Quantum bond vibrations in a C₂₀H₁₆ skeleton with two six-membered rings and one eight-membered ring

In a Su–Schrieffer–Heeger model without Coulomb terms, 20 π electrons in all, each of spin ½, move on 20 carbon atoms, bonded along 1–2–3–4–5–6–7–8–9–10–11–12–13–14–7, 3–8, 9–15–16–17–18–19–20–15. The one-electron matrix h has −t on each of the 22 bonds, and each t is the coordinate of its own untruncated oscillator, with the potential (t − 1)²/κ and the quantum ω. In units of an unstrained bond's hopping, κ = 1 and ω = 0.1. Enclose the ground energy E, counted from the free oscillators' zero-point energy.

Bounds are rounded outwards (lower ones down, upper ones up), and both terms of a bond's energy are rounded so as to lower it. The tables' gaps come from the printed numbers.

At t = 1, det(x + h) = (x − 1)(x + 1)(x² − 2)(x¹⁶ − 19x¹⁴ + 143x¹² − 547x¹⁰ + 1133x⁸ − 1250x⁶ + 671x⁴ − 136x² + 2). The occupied Hückel levels are −2.434, −2.093, −1.808, −1.622, −1.414, −1.210, −1.000, −0.935, −0.663, −0.126, which before rounding give −26.612. A Lewis structure that doubles 1–2, 3–4, 5–6, 7–14, 8–9, 10–11, 12–13, 15–20, 16–17, 18–19, at t = 2, gives E ≤ −10·3 = −30.

At any geometry the electrons' energy is at least −tr|X|, with X = h − μ, and tr|X| ≤ tr(A + XA⁻¹X)/2 for every matrix A > 0. That is quadratic in the t's, so H lies above a set of softened harmonic oscillators. For μ = 0 and a diagonal A, each atom adds −A/2. A bond gains −ct², with c the mean of 1/A on its two atoms, and its ground energy is −c/(1 − κc) + (ω/2)(√(1 − κc) − 1).
A = 2.5, as in McClelland's bound, gives E ≥ −20·1.25 − 22(0.6667 + 0.0113) = −39.916. Better, take A = 1.9 on the one atom with one bond, 2.4 on the 14 atoms with two bonds and 2.8 on the five atoms with three bonds:
one bond of type 1–2: c = 215/456, 1 − κc = 241/456, energy −0.8922 − 0.0137
ten bonds of type 2–2: c = 5/12, 1 − κc = 7/12, energy −0.7143 − 0.0119
seven bonds of type 2–3: c = 65/168, 1 − κc = 103/168, energy −0.6311 − 0.0109
four bonds of type 3–3: c = 5/14, 1 − κc = 9/14, energy −0.5556 − 0.01
So E ≥ −(1·1.9 + 14·2.4 + 5·2.8)/2 − 1·0.9059 − 10·0.7262 − 7·0.642 − 4·0.5656 = −39.6743.

From above, relaxing the bonds to t = 1 + κp, with p the bond order, moves the levels to −3.76, −3.40, −2.92, −2.59, −2.28, −1.99, −1.68, −1.55, −1.25, −0.61, at an elastic cost of 8.805. From the unrounded levels, that determinant gives E ≤ −35.259, and mixing in states with one phonon and one electron–hole pair gives E ≤ −35.342 (30 ms). The unrounded levels' HOMO–LUMO gap goes from 0.252 to 1.228. The tables give upper minus lower bound relative to the upper bound's gain over Hückel, here 8.730. The choice A = |X|, with μ at the Fermi level, makes the inequality exact at one geometry. At the relaxed one its diagonal is 1.84, 2.26, 2.43, 2.14, 2.21, 2.14, 2.43, 2.35, 2.35, 2.03, 2.13, 2.09, 2.15, 2.08, 2.47, 2.16, 2.23, 2.19, 2.23, 2.16. The first two rows are worked above, and each later bound is a separate certificate with a full matrix A.
A | E ≥ | gap
a number | −39.916 | 52%
by number of bonds | −39.6743 | 50%
|X| with every t ≈ 1.60 | no bound: the oscillators are unstable | undefined
|X| at the relaxed geometry | −35.673 | 3.8%
optimized (10 ms) | −35.667 | 3.7%

At the relaxed geometry the comparison potential touches the true one and is convex, so for classical nuclei that geometry is the global minimum (to 10⁻⁶ in energy). The optimized A leaves frequencies of 0.25 to 0.80 times ω. Against the determinant it loses 0.408, 1.6% of that in the potential's minimum and 98.4% in zero-point energy, while the phonon admixture gains 0.083. Uncertified:
bonds | Hückel p | relaxed t | mean t in the lower bound
1–2 | 0.90 | 1.94 | 1.93
2–3 | 0.42 | 1.32 | 1.33
3–4 | 0.56 | 1.60 | 1.60
3–8 | 0.61 | 1.64 | 1.62
4–5 | 0.71 | 1.70 | 1.68
5–6 | 0.61 | 1.63 | 1.63
6–7 | 0.65 | 1.67 | 1.65
7–8 | 0.56 | 1.59 | 1.56
7–14 | 0.38 | 1.29 | 1.33
8–9 | 0.35 | 1.28 | 1.32
9–10 | 0.73 | 1.84 | 1.77
9–15 | 0.42 | 1.33 | 1.35
10–11 | 0.49 | 1.36 | 1.42
11–12 | 0.77 | 1.88 | 1.81
12–13 | 0.46 | 1.33 | 1.38
13–14 | 0.81 | 1.90 | 1.85
15–16, 15–20 | 0.60 | 1.63 | 1.61
16–17, 19–20 | 0.68 | 1.68 | 1.68
17–18, 18–19 | 0.65 | 1.66 | 1.65

one change | range of relaxed t | E ≥, relaxed A | E ≥, optimized A | E ≤ | gap
ω = 0.03 | as above | −35.384 | −35.383 | −35.285 | 1.1%
ω = 0.3 | as above | −36.500 | −36.442 | −35.486 | 11%
ω = 0.5 | as above | −37.327 | −37.173 | −35.610 | 17%
ω = 1 | as above | −39.394 | −38.855 | −35.860 | 32%
κ = 0.1 | 1.03 to 1.09 | −27.535 | −27.533 | −27.474 | 6.8%
κ = 0.2 | 1.07 to 1.18 | −28.448 | −28.444 | −28.338 | 6.1%
κ = 0.3 | 1.10 to 1.27 | −29.356 | −29.350 | −29.205 | 5.6%
κ = 1.2 | 1.33 to 2.14 | −37.486 | −37.476 | −37.116 | 3.4%
κ = 1.5 | 1.39 to 2.44 | unstable | −40.200 | −39.793 | 3.1%